Bose–Hubbard model on the pyrochlore lattice at filling 1/4

Each site of the infinite pyrochlore lattice (corner-sharing tetrahedra) holds any number of bosons, n = b†b. A site has 6 neighbours.
H = −Σ_⟨ij⟩ K_ij + Σ u_i, with K_ij = b_i†b_j + h.c. and u = 5n(n − 1).
Bound e, the lowest energy per site at mean density ⟨n⟩ = 1/4.

Bounds and percentage ranges are rounded outwards (lower ends down, upper ends up). Gaps and other percentages come from the printed numbers.

Anderson's bound writes H as a sum of overlapping cluster Hamiltonians h, each at least its lowest level. A chemical potential handles the density: replacing u by v = u + 6n shifts e by 1.5. Each h conserves N = Σ n, so small N can be diagonalized (levels at or near the minimum are rounded down, to certified floors). For the tail of large N, h is bounded by a sum of one-site floors, since ±K_ij ≤ n_i + n_j.
A bond has h = −K₁₂ + (1/6)(v₁ + v₂). On |1, 1⟩, |2, 0⟩ (symmetrized) it is [2, −2; −2, 11/3]. For N = 0…2 the lowest levels are 0, −0.0001, 0.667. For whole n the floor is (5/6)n² − (5/6)n ≥ 0 on each end, so h ≥ 0 for all N. So e ≥ −1.5 + 3 × (−0.0001) ≥ −1.501.

For the star of bonds around a site, let h be 0.53u + 2.58n at the centre, plus the mean of 0.47u + 2.53n − 3K over its 6 neighbours. For N = 0…4 the lowest levels are 0, −0.1316, −0.1313, −0.023, 0.185, and none is below 0.496 from there to N = 8. For whole n the floor is 2.65n² − 3.07n ≥ 0.7n − 1.12 on the centre and (47/120)n² − 0.47n ≥ 0.7n − 467/600 on each of 6 tips, so h ≥ 0.7N − 5.79, which is at least 0.51 from N = 9 on. The stars add up to H with u replaced by u + 5.11n, so e ≥ −1.2775 − 0.1316 ≥ −1.410.

Trial states bound e from above. The best Gutzwiller product of one-site states that was found has probabilities P(0), P(1), … ≈ 0.760, 0.230, 0.010, <0.001, … with |⟨b⟩| = 0.49. From its unrounded amplitudes, on-site energy 0.101 and hopping −1.423 give e ≤ −1.322. Products of clusters of 2 sites, holding 1/6 of the bonds, give −1.324. Those of 3 sites, holding 1/3 of the bonds, give −1.326. Those of 4 sites, holding 1/2 of the bonds, give −1.330.

In the table, a cluster's bonds first have equal weights within a class, each with its share of its ends. Then each u, n and bond gets its own weight. The chemical potential is optimized for every entry. Sectors up to the listed N are certified one by one, on symmetric states, which hold the lowest level by Perron–Frobenius. A double star is a bond and every bond that touches it. A star's rim is the bonds among its tips. 'With all neighbours' adds every adjacent site, and all bonds among them. A 4-clique is four mutually bonded sites. Gaps from the reweighted bounds to −1.330 are relative to T = 1.42, the size of the hopping energy in the cluster product.
clusters | sites | N ≤ | states in the largest sector | e ≥ (equal) | e ≥ (reweighted) | gap | seconds
bonds | 2 | 24 | 13 | −1.501 | −1.501 | 12% | 0.08
triangles | 3 | 4 | 4 | −1.501 | −1.501 | 12% | 0.03
4-cliques | 4 | 5 | 6 | −1.501 | −1.501 | 12% | 0.04
stars | 7 | 9 | 90 | −1.409 | −1.409 | 5.6% | 0.2
stars with their rims | 7 | 7 | 98 | −1.418 | −1.409 | 5.6% | 0.2
double stars | 10 | 12 | 9489 | −1.390 | −1.387 | 4.0% | 3
bonds with all neighbours | 10 | 12 | 9489 | −1.401 | −1.387 | 4.0% | 6

Once averaged over the lattice's symmetries, a state has the same ⟨n⟩, ⟨u⟩ and ⟨K⟩ throughout each class, and reweighting exploits that. The optimum of the equally weighted bonds with all neighbours has these uncertified averages:
part | averages | its best share of the class's u or K
α: 2 sites of degree 6 | ⟨n⟩ = 0.24, ⟨u⟩ = 0.058 | 0.61
β: 2 sites of degree 3 | ⟨n⟩ = 0.24, ⟨u⟩ = 0.050 | 0.15
γ: 6 sites of degree 3 | ⟨n⟩ = 0.26, ⟨u⟩ = 0.044 | 0.24
1 bond α–α | ⟨K⟩ = 0.45 | 0.20
4 bonds α–β | ⟨K⟩ = 0.46 | 0.28
6 bonds α–γ | ⟨K⟩ = 0.48 | 0.51
1 bond β–β | ⟨K⟩ = 0.47 | 0.01
6 bonds γ–γ | ⟨K⟩ = 0.51 | <0.01
After reweighting, ⟨u⟩ = 0.063 on sites and ⟨K⟩ = 0.48 on bonds. Leaving the weights of n, of u or of the bonds unoptimized gives −1.398, −1.394 or −1.399. With all weights free, also making equivalent sites agree on every P(n) up to n = 4 adds nothing visible. At the reweighted optimum (−1.387) the 10-site cluster has N = 2 and 3 with weights 0.50 and 0.50, and P(n) ≈ 0.756, 0.238, 0.006, <0.001, … on a site of degree 6, against 0.759, 0.232, 0.009, <0.001, … in the cluster product. Thus −1.387 ≤ e ≤ −1.330, and the Gutzwiller bound is too high by 0.56% to 4.6% of T.

With the hopping scaled by s, using reweighted bonds with all neighbours:
s | e ≥ | Gutzwiller e ≤ | its largest |⟨b⟩|
1/4 | −0.328 | −0.299 | 0.46
1/2 | −0.673 | −0.626 | 0.47
3/4 | −1.027 | −0.969 | 0.48
5/4 | −1.751 | −1.680 | 0.49
3/2 | −2.118 | −2.042 | 0.49
2 | −2.855 | −2.774 | 0.49
As e is concave in s, the true hopping energy at s = 1 is at least (−2.855 + 1.33)/1 = −1.525 and at most (−1.33 + 0.328)/0.75 = −1.336.